Bottom of the lowest band, from local energies, in an orthorhombic lattice with space group P222

A particle in the infinite continuum has H = −∇² + V, where

V = C₁ − C₂ − C₃ − 1.5 C₄
C₁ = cos x
C₂ = cos y
C₃ = cos z
C₄ = sin x sin y sin z

The coordinates are the phases bᵢ·r of the cell's reciprocal basis, so ∇² = ∂x² + 1.5∂y² + 2∂z², with energies in units of ħ²b₁²/2m. Reciprocal vectors G = (h, j, l) have integer entries, and |G|² = h² + 1.5j² + 2l². Bound the least energy E₀, which is measured from V's mean.

Bounds are rounded outwards (lower ones down, upper ones up). Percentages come from the printed numbers.

Term by term V ≥ −(1×1 + 1×1 + 1×1 + 1.5×1) = −4.5, and subdividing the cell proves V ≥ v = −3.01. To improve on E₀ ≥ −3.01, write H = (∇ + ∇S)†·(∇ + ∇S) + ε, with S real and periodic. Here ε = V + ∇²S − |∇S|² is the local energy of exp(−S). The first term is nonnegative and annihilates exp(−S), so min ε ≤ E₀ ≤ max ε (Barta).

Build S from C₁, C₂, C₃ and C₄. Each symmetrized wave C below has −∇²C = tC, so its coefficient in ∇Cᵢ·∇Cⱼ is that in CᵢCⱼ times (tᵢ + tⱼ − t)/2.

wave | t | size at most
C₁ | 1 | 1
C₂ | 1.5 | 1
C₃ | 2 | 1
C₄ | 4.5 | 1
C₅ = cos x cos y | 2.5 | 1
C₆ = cos x cos z | 3 | 1
C₇ = cos y cos z | 3.5 | 1
C₈ = cos 2x | 4 | 1
C₉ = cos 2y | 6 | 1
C₁₀ = sin 2x sin y sin z | 7.5 | 1
C₁₁ = cos 2z | 8 | 1
C₁₂ = sin x sin 2y sin z | 9 | 1
C₁₃ = cos 2x cos 2y | 10 | 1
C₁₄ = sin x sin y sin 2z | 10.5 | 1
C₁₅ = cos 2x cos 2z | 12 | 1
C₁₆ = cos 2y cos 2z | 14 | 1
C₁₇ = cos 2x cos 2y cos 2z | 18 | 1

C₁² = 1/2 + (1/2) C₈, so |∇C₁|² = 1/2 − (1/2) C₈
C₁C₂ = C₅, so ∇C₁·∇C₂ = 0
C₁C₃ = C₆, so ∇C₁·∇C₃ = 0
C₁C₄ = (1/2) C₁₀, so ∇C₁·∇C₄ = −(1/2) C₁₀
C₂² = 1/2 + (1/2) C₉, so |∇C₂|² = 3/4 − (3/4) C₉
C₂C₃ = C₇, so ∇C₂·∇C₃ = 0
C₂C₄ = (1/2) C₁₂, so ∇C₂·∇C₄ = −(3/4) C₁₂
C₃² = 1/2 + (1/2) C₁₁, so |∇C₃|² = 1 − C₁₁
C₃C₄ = (1/2) C₁₄, so ∇C₃·∇C₄ = −C₁₄
C₄² = 1/8 − (1/8) C₈ − (1/8) C₉ − (1/8) C₁₁ + (1/8) C₁₃ + (1/8) C₁₅ + (1/8) C₁₆ − (1/8) C₁₇, so |∇C₄|² = 9/16 − (5/16) C₈ − (3/16) C₉ − (1/16) C₁₁ − (1/16) C₁₃ − (3/16) C₁₅ − (5/16) C₁₆ + (9/16) C₁₇

For S = s₁C₁ + s₂C₂ + s₃C₃ + s₄C₄, ε has mean −0.5 s₁² − 0.75 s₂² − s₃² − 0.5625 s₄², and its terms include C₁ times 1 − s₁, C₂ times −1 − 1.5 s₂, C₃ times −1 − 2 s₃ and C₄ times −1.5 − 4.5 s₄.

The coefficients 1, −2/3, −0.5 and −1/3 would make ∇²S cancel V. Tuned for a term-by-term estimate, S = 0.33 C₁ − 0.34 C₂ − 0.34 C₃ − 0.33 C₄ gives
ε = −0.31800625 + 0.67 C₁ − 0.49 C₂ − 0.32 C₃ − 0.015 C₄ + 0.08848125 C₈ + 0.10711875 C₉ − 0.1089 C₁₀ + 0.12240625 C₁₁ + 0.1683 C₁₂ + 0.00680625 C₁₃ + 0.2244 C₁₄ + 0.02041875 C₁₅ + 0.03403125 C₁₆ − 0.06125625 C₁₇.
The waves add up to at most 2.4372 in size, so E₀ ≥ −2.756.

Tuned for the true minimum, S = 0.53 C₁ − 0.41 C₂ − 0.34 C₃ − 0.23 C₄ gives
ε = −0.41188125 + 0.47 C₁ − 0.385 C₂ − 0.32 C₃ − 0.465 C₄ + 0.15698125 C₈ + 0.13599375 C₉ − 0.1219 C₁₀ + 0.11890625 C₁₁ + 0.14145 C₁₂ + 0.00330625 C₁₃ + 0.1564 C₁₄ + 0.00991875 C₁₅ + 0.01653125 C₁₆ − 0.02975625 C₁₇.
At (π/2, π/2, π/2), ε ≈ −1.229, and subdivision proves −1.290 ≤ ε ≤ 1.18 everywhere.

Since min ε is concave in S, it can be maximized numerically, and then proved by subdivision. The listed waves join S in order of their terms' sizes in the last ε above. The shortfall is measured from the upper end of −0.9280 ≤ E₀ ≤ −0.9279, which Ritz's method and a Schur complement give in 496 fully symmetric functions (the ground state is positive, so it has that symmetry).

waves in S | rounded coefficients of C₁, C₂, C₃, C₄ | E₀ ≥ | relative shortfall | time
C₁, C₂, C₃ and C₄ | 0.53, −0.41, −0.33, −0.22 | −1.284 | 38% | 0.1 s
+ C₈, C₁₄ | 0.64, −0.41, −0.35, −0.24 | −1.232 | 33% | 0.4 s
+ C₉, C₁₀, C₁₂ | 0.71, −0.54, −0.35, −0.28 | −1.106 | 19% | 0.5 s
+ C₅, C₆, C₇, C₁₁, C₁₃, C₁₅, C₁₆, C₁₇ | 0.70, −0.53, −0.43, −0.29 | −1.019 | 9.8% | 1.7 s
+ 17 more from the previous row's ε | 0.77, −0.57, −0.45, −0.32 | −0.960 | 3.5% | 1.2 s

Second-order perturbation theory gives −1²×(1/2)/1 − 1²×(1/2)/1.5 − 1²×(1/2)/2 − 1.5²×(1/8)/4.5 ≈ −1.1458, which is provably too low, by about 23% of |E₀|.

Scale V by λ, and compare the first row's bound and relative shortfall with those of the Schur complement on the 10 functions of least t, which lowers λV among the rest to a floor proved afresh for each λ. Barta's bounds use the unrounded coefficients.

λ | E₀ at most | floor of λV | rounded coefficients in S | Barta | Schur
0.25 | −0.070246 | −0.751 | 0.21, −0.15, −0.12, −0.076 | −0.1379 (96%) | −0.070260 (0.020%)
1 | −0.9279 | −3.01 | 0.53, −0.41, −0.33, −0.22 | −1.284 (38%) | −0.9372 (1.0%)
4 | −7.27 | −12.1 | 1.1, −0.94, −0.81, −0.56 | −7.91 (8.8%) | −8.99 (24%)
16 | −38.19 | −48.1 | 2.5, −2.0, −1.8, −1.3 | −39.01 (2.1%) | −51.1 (34%)

Barta's bound is the higher only at λ = 4 and 16.